A ground-state bootstrap for the J₁–J₂ Heisenberg chain

Each site n ∈ ℤ has a spin ½, with Pauli matrices Xₙ, Yₙ, Zₙ, and

H = Σₙ [XₙXₙ₊₁ + YₙYₙ₊₁ + ZₙZₙ₊₁ + 0.75 (XₙXₙ₊₂ + YₙYₙ₊₂ + ZₙZₙ₊₂)].

Without a trial state, bound ⟨YₙYₙ₊₁⟩ and the energy per site, e, in every translation-invariant ground state.

Bounds are rounded outwards (lower ones down, upper ones up). Widths and percentages come from the printed bounds.

A ground state is stationary and no local operator A can lower its energy, so ⟨[H, A]⟩ = 0 and ⟨A†[H, A]⟩ ≥ 0. Here

[H, Xₙ] = 2i(−Yₙ₋₁Zₙ + Zₙ₋₁Yₙ + YₙZₙ₊₁ − ZₙYₙ₊₁ − 0.75Yₙ₋₂Zₙ + 0.75Zₙ₋₂Yₙ + 0.75YₙZₙ₊₂ − 0.75ZₙYₙ₊₂),
[H, Yₙ] = 2i(Xₙ₋₁Zₙ − Zₙ₋₁Xₙ − XₙZₙ₊₁ + ZₙXₙ₊₁ + 0.75Xₙ₋₂Zₙ − 0.75Zₙ₋₂Xₙ − 0.75XₙZₙ₊₂ + 0.75ZₙXₙ₊₂),
[H, Zₙ] = 2i(−Xₙ₋₁Yₙ + Yₙ₋₁Xₙ + XₙYₙ₊₁ − YₙXₙ₊₁ − 0.75Xₙ₋₂Yₙ + 0.75Yₙ₋₂Xₙ + 0.75XₙYₙ₊₂ − 0.75YₙXₙ₊₂).

A semidefinite program over locally translation-invariant density matrices on four spins gives only ⟨YₙYₙ₊₁⟩ ≥ −1. Each line adds one equation, or the real part of one inequality, rescaled and with its strings translated to the origin. It was picked for its gain and brevity, from up to 12 violated ones tried at that step. Its value at the previous optimum and the program's new bound follow. Any last steps that gained almost nothing are left out.
- A = X₁X₂ + Z₁Z₂: ⟨2X₁X₂ + Y₁Y₂ + 2Z₁Z₂ + 3X₁X₃ + 2Y₁Y₃ + 3Z₁Z₃ − 3Y₁Y₄⟩ ≤ 0 (was 4.00), and now ⟨YₙYₙ₊₁⟩ ≥ −0.775.
- A = 2Y₁ + iX₁Z₂ − iZ₁X₂: ⟨17X₁X₂ − 7Y₁Y₂ + 17Z₁Z₂ + 13X₁X₃ + 2Y₁Y₃ + 13Z₁Z₃ + 3X₁X₄ − 3Y₁Y₄ + 3Z₁Z₄⟩ ≤ −8 (was −3.84), and now ⟨YₙYₙ₊₁⟩ ≥ −0.758.
- A = 2X₁X₂ + Y₁Y₂ + 2Z₁Z₂: ⟨4X₁X₂ + 4Y₁Y₂ + 4Z₁Z₂ + 7X₁X₃ + 8Y₁Y₃ + 7Z₁Z₃ − 6X₁X₄ − 12Y₁Y₄ − 6Z₁Z₄⟩ ≤ 0 (was 6.39), and now ⟨YₙYₙ₊₁⟩ ≥ −0.710.

Starting afresh from ⟨YₙYₙ₊₁⟩ ≤ 1:
- A = X₁ + iZ₁Y₂: ⟨11Y₁Y₂ + 8Z₁Z₂ + 6X₁X₃ + 10Y₁Y₃ + 6Z₁Z₃ + 3Y₁Y₄⟩ ≤ −4 (was 24.00), and now ⟨YₙYₙ₊₁⟩ ≤ 0.436.
- A = 2Z₁ − iX₁Y₂ + iY₁X₂: ⟨17X₁X₂ + 17Y₁Y₂ − 7Z₁Z₂ + 13X₁X₃ + 13Y₁Y₃ + 2Z₁Z₃ + 3X₁X₄ + 3Y₁Y₄ − 3Z₁Z₄⟩ ≤ −8 (was 7.24), and now ⟨YₙYₙ₊₁⟩ ≤ 0.371.
- A = 2X₁ − iY₁Z₂ + iZ₁Y₂: ⟨7X₁X₂ − 17Y₁Y₂ − 17Z₁Z₂ − 2X₁X₃ − 13Y₁Y₃ − 13Z₁Z₃ + 3X₁X₄ − 3Y₁Y₄ − 3Z₁Z₄⟩ ≥ 8 (was 1.87), and now ⟨YₙYₙ₊₁⟩ ≤ 0.328.

Starting afresh from e ≤ 1.751:
- A = Z₁ − Z₂ + 2iY₁X₂: ⟨17X₁X₂ + 17Y₁Y₂ + 13X₁X₃ + 13Y₁Y₃ + 12Z₁Z₃ + 3X₁X₄ + 3Y₁Y₄⟩ ≤ −8 (was 27.18), and now e ≤ 0.187.
- A = X₁ − 2iY₁Z₂ + iZ₁Y₂: ⟨4X₁X₂ − 35Y₁Y₂ − 38Z₁Z₂ − 14X₁X₃ − 22Y₁Y₃ − 26Z₁Z₃ + 12X₁X₄ − 3Y₁Y₄ − 6Z₁Z₄⟩ ≥ 12 (was −14.81), and now e ≤ 0.046.
- A = Y₁ + iX₁Z₂ − iZ₁X₂: ⟨19X₁X₂ − 6Y₁Y₂ + 19Z₁Z₂ + 13X₁X₃ + 4Y₁Y₃ + 13Z₁Z₃ + 3X₁X₄ − 6Y₁Y₄ + 3Z₁Z₄⟩ ≤ −8 (was 14.11), and now e ≤ −0.273.

The state may be averaged over complex conjugation and over the Pauli strings that commute with H, which settles many equations. With the remaining ones that fit the window (for single strings A within it), and the inequalities of all A on k adjacent spins, the bounds are as follows. Widths are those of e, relative to the estimate |e| ≈ 1.6344 from the trial state below.

spins | k | equations | ⟨YₙYₙ₊₁⟩ | e | width / |e| | time
3 | 1 | 0 | −1 to 0.462 | −2.251 to 0.001 | 138% | 0.06 s
4 | 2 | 0 | −0.676 to 0.279 | −2.251 to −0.649 | 98% | 0.1 s
5 | 3 | 6 | −0.568 to 0.122 | −1.764 to −0.896 | 53% | 0.3 s
6 | 4 | 18 | −0.504 to −0.013 | −1.751 to −1.178 | 35% | 7 s

A matrix-product state of bond dimension 32 has ⟨YₙYₙ₊₁⟩ = −0.2986 and proves e ≤ −1.6344. On six spins:

conditions | ⟨YₙYₙ₊₁⟩
equations only | −0.741 to 1
equations, k = 1 | −0.711 to 0.392
equations, k = 2 | −0.580 to 0.196
equations, k = 3 | −0.540 to 0.054
equations, k = 4 | −0.504 to −0.013
e ≤ −1.6344 only | −0.430 to −0.051
equations, k = 4, e ≤ −1.6344 | −0.402 to −0.076

The interval from commutators, of width 0.491, is 1.3 times wider than the one from the trial energy, of width 0.379. On six spins positivity alone gives e ≥ −1.751, and commutators add nothing to these digits. Without a trial state, the best bounds are −0.504 ≤ ⟨YₙYₙ₊₁⟩ ≤ −0.013 and −1.751 ≤ e ≤ −1.178. They come from the first table's row for six spins. The programs' certificates are not printed.